A donor in a square quantum well in a strong magnetic field

A unit charge sits at the origin, and the electron is kept to 0 < z < 2 by hard walls, with no image forces. In effective atomic units the nonrelativistic electron has H = ½(p + A)² − 10 − 1/r, with A = 10(−y, x, 0), so B = 20, and the lowest Landau level is at 0. In the 3D continuum, enclose E, the lowest level with L_z = −2.

Bounds, including those on constants and percentages, are rounded outwards (lower ones down, upper ones up), as are the least and greatest depths. Gaps and percentages come from the printed numbers.

Since 1/r ≤ 1/z, one-dimensional hydrogen gives E ≥ −1/2. Binding is measured from the empty well's lowest level, (1/8)π² ≈ 1.233701.

The Landau level n costs 20n. Let Vₙ(z) be the attraction's element between levels 0 and n. A unit charge at the origin has V₀ = √10·[(3 − 4ζ² + 4ζ⁴)g + 6ζ − 4ζ³]/8, with ζ = √10·|z| and g = √π exp(ζ²) erfc ζ. That peaks at (3/8)√(10π) ≤ 2.11, where (Vₙ/V₀)² = 1/12, 3/128 and 5/512 for n = 1, 2, 3, and falls as 1/|z| − 0.15/|z|³. On n ≥ 1, a computed matrix norm gives 1/r ≤ 0.53n√B, so the attraction and E use at most 0.53/√20 + 1.2338/20 ≤ 0.19 of those levels' cost. Completing the square on them puts E between the lowest levels of the 1D wells V₀ and
  W = V₀ + Y/0.81,  Y = Σ Vₙχₙ over all n ≥ 1.
Freezing z gives χₙ = Vₙ/(20n), and Schur's test allows the smoothed χₙ = (20n + ½p_z²)⁻¹Vₙ, taken on the whole line. The table's Y is summed from unrounded Vₙ.
z | axial attraction | V₀ | V₁ | V₂ | frozen Y | smoothed Y
0 | ∞ | 2.10 | 0.607 | 0.32 | 0.022 | 0.018
0.125 | 8.00 | 2.01 | 0.530 | 0.26 | 0.016 | 0.014
0.25 | 4.00 | 1.81 | 0.395 | 0.16 | 0.0086 | 0.0084
0.5 | 2.00 | 1.39 | 0.194 | 0.054 | 0.0020 | 0.0023
1 | 1.00 | 0.882 | 0.0541 | 0.0073 | 1.5e-4 | 1.8e-4

The nodes of u″ = −q²u, q² = 2(depth + ε), count the levels below ε. Take ε = 0.211 with the frozen W's greatest depth in each step, and ε = 0.309 with V₀'s least. Start from u(0) = 0, and carry q and u′/u unrounded.
z | greatest | q | final u′/u | least | q | final u′/u
0 to 0.26 | 2.13 | 2.16 | 3.43 | 1.78 | 2.04 | 3.48
0.26 to 0.36 | 1.8 | 2.01 | 2.24 | 1.61 | 1.96 | 2.28
0.36 to 0.45 | 1.63 | 1.92 | 1.59 | 1.46 | 1.88 | 1.63
0.45 to 0.53 | 1.48 | 1.84 | 1.16 | 1.34 | 1.82 | 1.20
0.53 to 0.61 | 1.36 | 1.77 | 0.833 | 1.24 | 1.76 | 0.868
0.61 to 0.69 | 1.25 | 1.71 | 0.560 | 1.15 | 1.71 | 0.592
0.69 to 0.77 | 1.16 | 1.66 | 0.325 | 1.07 | 1.66 | 0.353
0.77 to 0.84 | 1.08 | 1.61 | 0.140 | 1 | 1.62 | 0.165
0.84 to 0.94 | 1.01 | 1.56 | −0.105 | 0.924 | 1.57 | −0.0821
0.94 to 1.03 | 0.927 | 1.51 | −0.314 | 0.861 | 1.53 | −0.296
1.03 to 1.13 | 0.864 | 1.47 | −0.547 | 0.798 | 1.49 | −0.535
1.13 to 1.23 | 0.801 | 1.42 | −0.795 | 0.744 | 1.45 | −0.790
1.23 to 1.4 | 0.747 | 1.38 | −1.31 | 0.665 | 1.40 | −1.31
1.4 to 1.6 | 0.668 | 1.33 | −2.28 | 0.59 | 1.34 | −2.29
1.6 to 2 | 0.593 | 1.27 | −1220 | 0.482 | 1.26 | 4830 (after a node)
With 0 and 1 nodes, 0.211 ≤ E ≤ 0.309.

With fine steps, and χ₁ to χ_N smoothed and used in the trial f(z)(|0⟩ + Σχₙ|n⟩):
N | lower | upper | gap/binding | seconds
0 | 0.2607 | 0.2620 | 0.13% | 0.08
1 | 0.26070 | 0.26135 | 0.067% | 0.09
3 | 0.26069 | 0.26131 | 0.064% | 0.08
10 | 0.26069 | 0.26131 | 0.064% | 0.08
Relative gaps use the electron's binding energy at the best upper bound, 0.972391. The adiabatic approximation, which keeps V₀ alone, has its level between 0.26191 and 0.26198. So the fine steps account for a gap of at most 0.0072%, and that approximation misses between 0.061% and 0.14% of the binding. The binding energy is overstated 1.78 times by 1/r ≤ 1/z.

The adiabatic state has ⟨V₀⟩ ≈ 0.995, ⟨z⟩ ≈ 0.94 and √⟨z²⟩ ≈ 1.01 (uncertified), and rms distance from the axis √(6/20) ≈ 0.548.

Varying the lower wall's z at fixed width:
lower wall's z | lower | upper
0 | 0.26069 | 0.26131
−0.25 | 0.0143 | 0.0157
−0.5 | −0.2502 | −0.2482
−0.75 | −0.4425 | −0.4400
−1 | −0.5102 | −0.5076